SU(4) electrons at fillings 1/2, 2/3 and 5/2 of graphene's N = 1 Landau level, above a metal gate

Electrons with four degenerate flavours on the infinite plane are confined to graphene's N = 1 Landau level, with ν particles per flux quantum. Lengths are in magnetic lengths ℓ, and energies in e²/ℓ. A metal plane at distance 0.8 gives each charge an opposite image. The pair potential is v(r) = 1/r − 1/√(r² + 2.56), with transform v̂(k) = 2π(1 − exp(−1.6k))/k. The level's form factor is F = 1 − (1/4)x, with x = k². We bound ε, the least interaction energy per particle less the uniform mean field, over all flavour states, in this projected model.

Bounds are rounded outwards: lower ones down, and upper ones (the trial states' energies) up. Gaps and percentages come from the printed numbers.

The guiding centres Rⱼ have a structure factor s = ⟨|Σⱼ exp(ik·Rⱼ)|²⟩/N ≥ 0, averaged over angles and without the mean density's peak. Write x = k² and [f] = ∫s f exp(−x/2) dx. A particle has on average aₘ = 2ν − 2(−1)ᵐ + [Lₘ] ≥ 0 partners of relative angular momentum m, with Laguerre's Lₘ(x). Swapping a pair's flavours gives −(−1)ᵐ, so the SU(4) generators' structure factor, also nonnegative, has moments [Lₘ]′ = 15/2 − (5/4)aₘ for even m and −15/2 + (3/4)aₘ for odd m. Pairs of holes can't be negative in number either, so aₘ ≥ 20 − 40/ν for odd m and 12 − 24/ν for even m. With U = (1 − (1/4)x)² v̂/(4π), ε = ε₀ + [U]/2, where ε₀ = −½∫U exp(−x/2) dx = −0.21687, rounded down. Since s ≥ 0, any W ≤ U has [W] ≤ [U], and any Y ≥ 0 has [Y] ≥ 0. A certificate is a W whose moment the constraints bound from below. Interval arithmetic proves each inequality for all x > 0.

ν = 1/2. No short certificate was found that gains much.

ν = 2/3. No short certificate was found that gains much.

ν = 5/2. No short certificate was found that gains much.

Upper bounds come from Hartree–Fock states with full flavours and one partly filled. Uniform occupation f of a flavour gives its particles fε₀.

State | ν = 1/2 | ν = 2/3 | ν = 5/2
uniform occupation | −0.108 | −0.1445 | −0.1951
stripes | −0.159 (period 3.9) | −0.1756 (period 4.1) | −0.2054 (period 3.9)
triangular Wigner crystal | −0.165 | −0.1840 (of holes) | −0.2065
triangular crystal of 2-particle bubbles | −0.156 | −0.1657 (of holes) | −0.2047
triangular crystal of 3-particle bubbles | −0.142 | −0.1486 (of holes) | −0.2019

Optimized lower bounds follow, first from the pair constraints up to a given m, and last with one group of them left out.

Constraints | ν = 1/2 | ν = 2/3 | ν = 5/2 | Time
s ≥ 0 alone | −0.217 | −0.2169 | −0.2169 | –
m ≤ 1 | −0.217 | −0.2169 | −0.2169 | 0.04 s
m ≤ 3 | −0.217 | −0.2169 | −0.2169 | 0.05 s
m ≤ 5 | −0.217 | −0.2169 | −0.2169 | 0.07 s
m ≤ 7 | −0.217 | −0.2169 | −0.2169 | 0.09 s
m ≤ 11 | −0.216 | −0.2169 | −0.2169 | 0.1 s
m ≤ 15 | −0.216 | −0.2169 | −0.2169 | 0.2 s
m ≤ 19 | −0.216 | −0.2169 | −0.2169 | 0.3 s
m ≤ 19 without aₘ ≥ 0 | −0.217 | −0.2169 | −0.2169 | –
m ≤ 19 without the flavour channel | −0.216 | −0.2169 | −0.2169 | –
m ≤ 19 without hole pairs | – | – | −0.2169 | –

With gaps relative to the best trial energy:
At ν = 1/2, −0.216 ≤ ε ≤ −0.165 (31%); at maximal polarization, the pair constraints of the one partly filled flavour give ε ≥ −0.213.
At ν = 2/3, −0.2169 ≤ ε ≤ −0.1840 (18%); at maximal polarization, the pair constraints of the one partly filled flavour give ε ≥ −0.1973.
At ν = 5/2, −0.2169 ≤ ε ≤ −0.2065 (5.0%); at maximal polarization, the pair constraints of the one partly filled flavour give ε ≥ −0.2160.

The first amplitudes at the relaxations' optima are uncertified, and 0 means under 0.0005. They're left out for ν = 2/3 and ν = 5/2.

m | 0 | 1 | 2 | 3 | 4 | 5 | 6 | 7
pseudopotential Vₘ | 0.315 | 0.163 | 0.0914 | 0.0423 | 0.0257 | 0.0176 | 0.0130 | 0.0100
ν = 1/2: aₘ with pair constraints | 0 | 0.09 | 0 | 4.60 | 1.36 | 0 | 0 | 0
in the best trial state | 0 | 1.17 | 0 | 2.58 | 0 | 1.99 | 0 | 1.50